Choosing moments to bound the energy of an eight-site piece of the triangular lattice in the Hubbard model

The sites, with one orbital each, lie on a triangular grid:

   1   2   3
 4   5   6   7
   8

The 13 nearest-neighbour bonds are 1–2–3, 4–5–6–7, 1–4, 1–5, 2–5, 2–6, 3–6, 3–7, 4–8 and 5–8. The Hamiltonian is H = −t Σ hᵢⱼ + Σ εᵢnᵢ + U Σ nᵢ↑nᵢ↓, where hᵢⱼ = Σσ (c†ᵢσ cⱼσ + h.c.) hops along a bond. Here t = 1 and U = 4, so energies are in units of t. The site energy εᵢ is −3 on site 2, and 0 elsewhere.

E₀ is the lowest energy of this finite lattice model with six electrons. Which of 11 families of constraints raise a lower bound on it most?

Bounds are rounded outwards (lower ones down, upper ones up). Unless stated otherwise, gaps and percentages come from the printed numbers.

The one-electron levels are −4.609, −2.144, −1.380, 0.135, 0.521, 1.148, 1.434 and 1.894, so six free electrons close a shell below a gap of 1.515, at a total of −16.27. With the interaction, the best determinant found, which breaks spin symmetry with |n↑ − n↓| up to 0.58, gives E₀ ≤ −11.0785, and a Lanczos vector of spin 0 over 3136 determinants gives E₀ ≤ −12.0634. Their difference, 0.9849, serves as the correlation energy.

A ground state makes the matrix ⟨A†B⟩ positive semidefinite for A, B in any list of operators, and has ⟨A†(Σnᵢ − 6)⟩ = 0, so the least ⟨H⟩ under these conditions is a lower bound. The first list has 1, cᵢσ, nᵢ, nᵢ↑nᵢ↓, cᵢ↑cᵢ↓, the spins Sᵢ and their adjoints. Averaging over spin rotations leaves 212 unknown moments, and the bound is −15.0262. No state has the optimal moments found. They make site 2 empty, single and double with probabilities p₀ = 0.000, p₁ = 1.000 and p₂ = 0.000, for which Cauchy–Schwarz limits √(⟨h₁₂⟩² + ⟨h₂₃⟩² + ⟨h₂₅⟩² + ⟨h₂₆⟩²) to √(8p₁)(√p₀ + √p₂) = 0.00, yet they have √(1.300² + 0.606² + 0.692² + 0.720²) = 1.75.

At site 1 the equations of motion are
  [c₁↑, H] = −c₂↑ − c₄↑ − c₅↑ + 4n₁↓c₁↑,
  [n₁↓c₁↑, H] = 4n₁↓c₁↑ − (n₁↓c₂↑ − S⁻₁c₂↓ + c†₂↓c₁↑c₁↓) − (n₁↓c₄↑ − S⁻₁c₄↓ + c†₄↓c₁↑c₁↓) − (n₁↓c₅↑ − S⁻₁c₅↓ + c†₅↓c₁↑c₁↓).
They suggest some of these 11 candidates, each taken together with adjoints, spin-rotated images and i ↔ j:
- Hubbard operators: nᵢ↓cᵢ↑ on the 8 sites
- hops: Σσ c†ᵢσ cⱼσ on the 13 bonds
- singlet pairs: cᵢ↑cⱼ↓ − cᵢ↓cⱼ↑ on the 13 bonds
- spin-dressed electrons: Sᶻᵢcⱼ↑ + S⁻ᵢcⱼ↓ on the 13 bonds
- pair-dressed holes: c†ⱼ↓cᵢ↑cᵢ↓ on the 13 bonds
- electron triples: cᵢ↑cᵢ↓cⱼ↑ on the 13 bonds
- assisted hops: Σσ (nᵢ,−σ − ½)c†ᵢσ cⱼσ on the 13 bonds
- distant pair dressings: c†ₖ↓cᵢ↑cᵢ↓ on the 10 pairs i, k two bonds apart
- distant pairs: cᵢσ cₖσ′ on the 10 pairs i, k two bonds apart
- two-site density matrices: ρ ⪰ 0 on the 13 bonds
- three-site density matrices: ρ ⪰ 0 on the 21 connected triples

Each round tries every candidate left. The table gives the share of the remaining gap that it closes, and the best is kept. A row ends when its family is kept, and too large means over 3500 moments. Nothing tried in round 6 reaches 2%, so we stop there. Figures for sets whose bounds aren't printed use unrounded values.

candidate | round 1 | round 2 | round 3 | round 4 | round 5 | round 6
Hubbard operators | 80%
hops | 30% | 0% | 3% | 2% | 1% | 1%
singlet pairs | 26% | 0% | 0% | 3% | 4% | 1%
spin-dressed electrons | 0% | 65%
pair-dressed holes | 48% | 17% | 18% | 34%
electron triples | 0% | 0% | 1% | 3% | 5%
assisted hops | 41% | 8% | 4% | 3% | 1% | 1%
distant pair dressings | 5% | 17% | 9% | 20% | too large | too large
distant pairs | 4% | 0% | 5% | 0.1% | 0.5% | 0.1%
two-site density matrices | 31% | 7% | 5% | 0% | 0% | 0%
three-site density matrices | 65% | 44% | 33%

round | added | moments | largest block | seconds for the kept set | E₀ ≥ | gap/correlation energy
1 | Hubbard operators | 296 | 16 | 0.09 | −12.6437 | 59%
2 | spin-dressed electrons | 851 | 42 | 0.8 | −12.2664 | 21%
3 | three-site density matrices | 2024 | 42 | 6.1 | −12.1988 | 14%
4 | pair-dressed holes | 2664 | 68 | 11 | −12.1525 | 9.0%
5 | electron triples | 2824 | 68 | 15 | −12.1484 | 8.6%

The spin-dressed electrons work together with the Hubbard operators: they raise the bound by under 0.001 in round 1, but by 0.3773 in round 2. Once the Hubbard operators are in, the gain from three-site density matrices falls from 1.924 to 0.255. Leaving one family out of the final set multiplies its gap by 3.0 (Hubbard operators), 2.6 (spin-dressed electrons), 1.46 (three-site density matrices), 1.55 (pair-dressed holes) and 1.05 (electron triples).

Here are some uncertified moments of the optima found, beside the trial state's. Spin correlations are left out where the energy needn't fix them yet.

moment | round 1 | round 2 | round 5 | trial state
⟨n₁⟩ | 0.714 | 0.683 | 0.668 | 0.655
⟨n₂⟩ | 1.186 | 1.235 | 1.247 | 1.266
⟨n₃⟩ | 0.640 | 0.629 | 0.631 | 0.631
⟨n₄⟩ | 0.694 | 0.695 | 0.701 | 0.705
⟨n₅⟩ | 0.650 | 0.618 | 0.621 | 0.621
⟨n₁↑n₁↓⟩ | 0.026 | 0.036 | 0.037 | 0.040
⟨n₂↑n₂↓⟩ | 0.227 | 0.286 | 0.300 | 0.322
⟨n₃↑n₃↓⟩ | 0.037 | 0.041 | 0.043 | 0.045
⟨n₄↑n₄↓⟩ | 0.039 | 0.048 | 0.052 | 0.055
⟨n₅↑n₅↓⟩ | 0.043 | 0.049 | 0.052 | 0.053
⟨h₁₂⟩ | 0.915 | 1.039 | 1.091 | 1.141
⟨h₁₄⟩ | 0.779 | 0.632 | 0.599 | 0.537
⟨h₁₅⟩ | 0.774 | 0.805 | 0.808 | 0.807
⟨h₂₃⟩ | 0.641 | 0.607 | 0.590 | 0.544
⟨h₂₅⟩ | 0.633 | 0.561 | 0.541 | 0.529
⟨S₁·S₂⟩ | – | −0.239 | −0.230 | −0.242
⟨S₁·S₄⟩ | – | −0.081 | −0.051 | −0.042
⟨S₁·S₅⟩ | – | −0.105 | −0.100 | −0.096
⟨S₂·S₃⟩ | – | −0.076 | −0.055 | −0.040

The mean occupations per one-electron orbital, each rounded on its own, are:

level | round 1 | round 2 | round 5 | trial state
−4.609 | 1.912 | 1.891 | 1.891 | 1.892
−2.144 | 1.858 | 1.859 | 1.861 | 1.868
−1.380 | 1.432 | 1.619 | 1.649 | 1.688
0.135 | 0.494 | 0.393 | 0.337 | 0.291
0.521 | 0.241 | 0.087 | 0.085 | 0.076
1.148 | 0.039 | 0.072 | 0.080 | 0.079
1.434 | 0.023 | 0.053 | 0.066 | 0.071
1.894 | 0.0003 | 0.025 | 0.031 | 0.034

With the multipliers checked in interval arithmetic, the families kept give −12.1484 ≤ E₀ ≤ −12.0634. For other values of U, here is the bracket with the first list and Hubbard operators, and the share of it that one more family closes.

U | −8 | −2 | 1 | 2 | 8 | 16
E₀ ≤ | −33.233 | −19.516 | −14.921 | −13.768 | −10.357 | −9.158
E₀ ≥ | −33.601 | −19.619 | −14.962 | −13.940 | −11.447 | −10.484
hops | 0% | 0% | 0% | 0% | 0.1% | 0.4%
singlet pairs | 0% | 0% | 0% | 0% | 0% | 1%
spin-dressed electrons | 32% | 63% | 69% | 67% | 64% | 64%
pair-dressed holes | 37% | 43% | 33% | 26% | 13% | 9%
electron triples | 0% | 0% | 0% | 0% | 0% | 0%
assisted hops | 9% | 5% | 4% | 5% | 13% | 19%
distant pair dressings | 17% | 25% | 22% | 21% | 15% | 10%
distant pairs | 0% | 0% | 0% | 0% | 0% | 0%
two-site density matrices | 7% | 6% | 4% | 5% | 13% | 20%
three-site density matrices | 41% | 42% | 36% | 41% | 46% | 52%